Bazley's bounds for two electrons on a sphere

Two electrons on the surface of a sphere in ℝ³ have H = −½(∇₁² + ∇₂²) + V, with V = 10/r along the chord r, for unit radius. For a radius of 10 bohr the energy is E/100 hartree. E is the third level of symmetry ³D°, whose states are functions of r times (x₁y₂ − x₂y₁)(z₁ + z₂) + (x₁z₂ − x₂z₁)(y₁ + y₂).

Bounds are rounded outwards (lower ones down, upper ones up). Gaps and other percentages come from the printed numbers.

Write the state as f(r) times the free state with orbital momenta 1 and 2. On f, H = 4 + K + V, and means ⟨…⟩ have the weight r³(4 − r²)² on [0, 2]. Here Krᵏ = ¼k(k + 8) rᵏ − k(k + 2) rᵏ⁻², so Kr² = −8 + 5r² and Kr⁴ = −24r² + 12r⁴. ⟨Krᵏ⟩ = 0 and ⟨r⟩ = 128/105 give ⟨r²⟩ = 8/5, ⟨r³⟩ = 512/231, ⟨r⁴⟩ = 16/5, ⟨r⁵⟩ = 2048/429, ⟨r⁶⟩ = 256/35, ⟨r⁷⟩ = 8192/715, ⟨r⁸⟩ = 128/7 and ⟨r⁹⟩ = 32768/1105.

K has eigenfunctions f₀ = 1, f₁ = 1 − (5/8)r² and f₂ = 1 − (3/2)r² + (7/16)r⁴, at 0, 5 and 12, and ⟨f₁²⟩ = ⟨1 − (5/4)r² + (25/64)r⁴⟩ = 1 − 2 + 5/4 = 1/4 and ⟨f₂²⟩ = ⟨1 − 3r² + (25/8)r⁴ − (21/16)r⁶ + (49/256)r⁸⟩ = 1 − 24/5 + 10 − 48/5 + 7/2 = 1/10. If P projects on the first n, Schwarz's inequality gives Bazley's V ≥ P(PV⁻¹P)⁻¹P. K plus this smaller operator is an n × n matrix with all other levels untouched, so its levels are lower bounds. V⁻¹ = r/10 needs
⟨f₀|r|f₀⟩ = ⟨r⟩ = 128/105
⟨f₀|r|f₁⟩ = ⟨r − (5/8)r³⟩ = 128/105 − 320/231 = −64/385
⟨f₁|r|f₁⟩ = ⟨r − (5/4)r³ + (25/64)r⁵⟩ = 128/105 − 640/231 + 800/429 = 224/715
⟨f₀|r|f₂⟩ = ⟨r − (3/2)r³ + (7/16)r⁵⟩ = 128/105 − 256/77 + 896/429 = −256/15015
⟨f₁|r|f₂⟩ = ⟨r − (17/8)r³ + (11/8)r⁵ − (35/128)r⁷⟩ = 128/105 − 1088/231 + 256/39 − 448/143 = −128/2145
⟨f₂|r|f₂⟩ = ⟨r − 3r³ + (25/8)r⁵ − (21/16)r⁷ + (49/256)r⁹⟩ = 128/105 − 512/77 + 6400/429 − 10752/715 + 6272/1105 = 1536/12155.
Normalized, V⁻¹ ≈ [[0.1219, −0.03325, −0.005392], [−0.03325, 0.1253, −0.03774], [−0.005392, −0.03774, 0.1264]], which is inverted before rounding.
For n = 3, inverting and adding K gives [[9.0073, 2.7531, 1.2065], [2.7531, 14.6101, 2.9876], [1.2065, 2.9876, 20.8572]], with third eigenvalue 22.412. Merging all its eigenvalues, 7.881, 14.181 and 22.412, with the untouched 21, 32, … leaves E − 4 ≥ 21.000.

Rayleigh–Ritz in the same functions gives upper bounds. Here are the bounds on E − 4, with gaps relative to V's shift of this level, about 10.2.
n | lower | upper | gap
3 | 21.000 | 25.394 | 43%
4 | 22.170 | 22.252 | 0.80%
8 | 22.2012 | 22.2109 | 0.095%
16 | 22.2072 | 22.2085 | 0.013%
32 | 22.20809 | 22.20824 | 0.0015%
The last step divides the gap by 0.013/0.0015 ≈ 8.7 ≈ 2^3.1, and 91% of the rest is the lower bound's, measured from the middle of the final enclosure. Even functions miss the cusp f′(0)/f(0) = 10/3. Inner projections and Rayleigh–Ritz on 8 powers of r, odd ones included (30 ms), give 22.20822694317 ≤ E − 4 ≤ 22.20822694397. Altogether 26.20822694317 ≤ E ≤ 26.20822694397.